O(4) quantum rotors on the simple cubic lattice

Each site of the infinite simple cubic lattice has a unit vector n with 4 components, whose squared angular momentum L² has levels l(l + 2). A site has 6 neighbours.
H = ½ Σ L_i² − 3 Σ_⟨ij⟩ n_i·n_j.
Bound the ground-state energy per site, e.

Bounds are rounded outwards (lower ones down, upper ones up). Gaps come from the printed bounds.

Write the coupling as −9n·γn, where the matrix γ has 1/6 on bonds. Then −1 ≤ γ ≤ 1, and dropping L² gives e ≥ −9. Next give each bond the share |γ_ij| of its ends' kinetic energy. Its ground state is rotation invariant, and there it is |γ_ij| times the pendulum L² − 18 cos θ, with cos θ = n_i·n_j, which is tridiagonal on the zonal harmonics C_l, since cos θ C_l = ((l + 2)C_(l+1) + l C_(l−1))/(2l + 2). Its off-diagonal entries are negative, so putting any positive numbers in place of the C_l bounds it by the least ratio of a row's value to its C_l. Successive ratios C_l/C_(l−1) = 0.574, 0.406, 0.296, 0.222, 0.172, 0.161, 1, 1, … give at least −10.34. The shares add up to ½ per site, so e ≥ −5.170.

Completing a square gives L_i² ≥ div F_i − F_i² for any tangent field F_i. For a matrix B = b(γ), let F_i be the part of (Bn)_i tangent to the sphere, and s = n_i·(Bn)_i. Then L_i² ≥ 3(B_ii − s) + s² − (Bn)_i², and s² − 3s ≥ −9/4. What is left of H is a quadratic form in unit vectors, which its extreme eigenvalue bounds, so
e ≥ (3/2) tr b − 9/8 − ½ max(b² + 18γ),
with the trace taken per site and the maximum over −1 ≤ γ ≤ 1. Closed walks give tr γ² = 6/6² = 1/6, tr γ⁴ = 90/6⁴ and tr γ⁶ = 1860/6⁶, while tr γ = tr γ³ = tr γ⁵ = 0.
b = 3.46 − 2.6γ has tr b = 3.46 and b² + 18γ = 11.9716 + 0.008γ + 6.76γ² ≤ 18.74, so e ≥ −5.305.
b = 4.22 − 2.46γ − 1.49γ² has tr b ≈ 3.97167 and b² + 18γ = 17.8084 − 2.7624γ − 6.524γ² + 7.3308γ³ + 2.2201γ⁴ ≤ 18.073, so e ≥ −4.204.
b = 4.25 − 2.11γ − 1.14γ² − 0.78γ³ has tr b = 4.06 and b² + 18γ = 18.0625 + 0.065γ − 5.2379γ² − 1.8192γ³ + 4.5912γ⁴ + 1.7784γ⁵ + 0.6084γ⁶ ≤ 18.063, so e ≥ −4.067.
The spherical model's b = √(18 − 18γ) has tr b ≥ 4.1353 by Gauss quadrature, so e ≥ −3.923, which is the spin-wave energy less 9/8.

From above, independent rotors with |ψ|² = exp(κ cos θ) have ⟨cos θ⟩ = m(κ) = I₂(κ)/I₁(κ) and energy (3/8)κm − 9m². At κ = 7.2, m = 0.80016 and e ≤ −3.601. The bound from a Jastrow state, |ψ|² = exp(−0.31 × potential energy), is only −0.859. If |ψ|² is the distribution of the directions of correlated Gaussian vectors, the bound is only −2.867.

The table collects the lower bounds, by the degree of b. Gaps to −3.601 are relative to the best trial state's |e|, 3.601.
method | e ≥ | gap | seconds
single bonds | −5.170 | 44% | –
degree 1 | −5.305 | 47% | 0.005
degree 2 | −4.204 | 17% | 0.006
degree 3 | −4.067 | 13% | 0.007
degree 5 | −3.957 | 9.9% | 0.01
degree 8 | −3.930 | 9.1% | 0.05
square root | −3.923 | 8.9% | 0.06
So −3.923 ≤ e ≤ −3.601. Second-order perturbation theory gives −(3 × 9)/12 ≈ −2.250, above a trial state. Spin waves give −9 + 3/2 × 4.135 ≈ −2.80, above a trial state.
The structure factor S(k) averages to n² = 1 over the zone. For k ≠ 0, reflection positivity caps each component's susceptibility at 1/ε, with ε = 18(1 − γ(k)), and its double commutator with H is 3/4. So S(k) ≤ ½√(12/ε), whose average is at most ½√12 × 0.263. The rest, at least 0.54, must sit at k = 0, which proves long-range order.

With the coupling scaled, and the better lower bound's gap relative to the size of the upper bound:
factor | e ≥ (bonds) | e ≥ (square root) | e ≤ | state | gap
1/8 | −0.1958 | −0.0490 | −0.0324 | Jastrow | 51%
1/4 | −0.671 | −0.274 | −0.121 | Gaussian | 126%
1/2 | −1.987 | −1.239 | −0.985 | product | 26%
2 | −12.30 | −10.36 | −9.95 | product | 4.1%
4 | −27.69 | −24.72 | −24.22 | product | 2.1%
16 | −126.72 | −120.32 | −119.48 | product | 0.70%